Certified correlations of the spin-½ Heisenberg J₂–J₃ chain

Each site n ∈ ℤ has a spin Sₙ of length ½ (ħ = 1), and

H = Σₙ [Sₙ·Sₙ₊₂ + 0.75 Sₙ·Sₙ₊₃].

Bound the mean of O = Sₙ·Sₙ₊₂, averaged over n, in every ground state, and then other correlations.

Bounds are rounded outwards (lower ones down, upper ones up). Widths come from the printed bounds.

The spectrum of O runs from −0.75 to 0.25. A matrix-product state of bond dimension χ = 48 has energy at most U = −0.5266 per site. A ground state of H is a trial state for H + tΣₙO, so if that operator's energy is at least L(t), then t⟨O⟩ ≥ L(t) − U.

For t = 2, that operator is the sum of the translates of

K = 1.36 S₁·S₃ + 0.28 S₂·S₄ + 1.36 S₃·S₅ + 0.375 S₁·S₄ + 0.375 S₂·S₅.

The sectors of K begin at −1.5912 for total spin ½, −1.176 for 3/2 and 0.9375 for 5/2. So ⟨O⟩ ≥ (−1.592 + 0.5266)/2 ≥ −0.533.

For t = −1, take

K = 0.75 S₁·S₄.

The cluster also holds S₂ and S₃, which this operator leaves free but the sectors count. For total spin 0, with S₁ + S₂ of length 0 or 1, the matrix is [[0, 3√3/16], [3√3/16, −3/8]]. The sectors of K begin at −0.5625 for total spin 0, −0.5625 for 1 and 0.1875 for 2. So ⟨O⟩ ≤ (−0.5625 + 0.5266)/(−1) ≤ 0.036.

Averaged over translations, any state's density matrix on S₁…S₉ has equal marginals on its first and last eight spins. Minimizing the energy over all such matrices, at round values of t picked with hindsight from the optimization below, gives:

t | L(t) | ⟨O⟩
−1 | −0.376 | ≤ −0.150
−0.5 | −0.425 | ≤ −0.203
−0.2 | −0.5063 | ≤ −0.101
0.5 | −0.748 | ≥ −0.443
1 | −0.949 | ≥ −0.423
2 | −1.410 | ≥ −0.442

With t optimized for each side, and shown rounded, the interval closes as follows. Each row rests on separate certificates, which are not printed. At infinite t, H drops out, which leaves a bound on O alone, such as an end of its spectrum. Widths are fractions of the operator's spectral range.

cluster | L(0) | best t (lower, upper) | ⟨O⟩ | width | time
S₁…S₄ | −0.75001 | ∞, −1.136 | −0.75 to 0.034 | 78% | 0.03 s
S₁…S₅ | −0.667 | 12.3, −1.136 | −0.499 to 0.034 | 53% | 0.05 s
S₁…S₆ | −0.667 | 1.96, −1.136 | −0.495 to 0.034 | 53% | 0.06 s
S₁…S₇ | −0.575 | 0.504, −0.546 | −0.457 to −0.188 | 27% | 0.07 s
S₁…S₈ | −0.574 | 0.486, −0.53 | −0.455 to −0.192 | 26% | 0.1 s
S₁…S₉ | −0.574 | 0.77, −0.40 | −0.417 to −0.206 | 21% | 0.5 s

Without any U, S₁…S₉ allows −0.468 to 0.25; with U = −0.312 (χ = 1), −0.468 to 0.060; with U = −0.374 (χ = 2), −0.468 to 0.001; with U = −0.499 (χ = 4), −0.450 to −0.151; with U = −0.511 (χ = 8), −0.437 to −0.172.

The same method bounds other means. The last two columns, from the density matrix that gives L(0) and from the trial state, are uncertified.

operator | spectral range | proved on S₁…S₉ | width | at L(0) | trial state
Sₙ·Sₙ₊₂ | 1 | −0.417 to −0.206 | 21% | −0.340 | −0.330
Sₙ·Sₙ₊₃ | 1 | −0.428 to −0.146 | 28% | −0.311 | −0.262
Sₙ·Sₙ₊₁ | 1 | 0.030 to 0.113 | 8.3% | 0.076 | 0.069
Sₙ·Sₙ₊₄ | 1 | −0.088 to 0.193 | 28% | 0.076 | 0.073
Sₙ·Sₙ₊₅ | 1 | 0.102 to 0.25 | 15% | 0.248 | 0.167
Sₙ·Sₙ₊₆ | 1 | −0.188 to 0.232 | 42% | 0.076 | 0.031
Sₙ·Sₙ₊₇ | 1 | −0.459 to 0.075 | 53% | −0.311 | −0.110

The signs of ⟨Sₙ·Sₙ₊₄⟩, ⟨Sₙ·Sₙ₊₆⟩ and ⟨Sₙ·Sₙ₊₇⟩ stay open.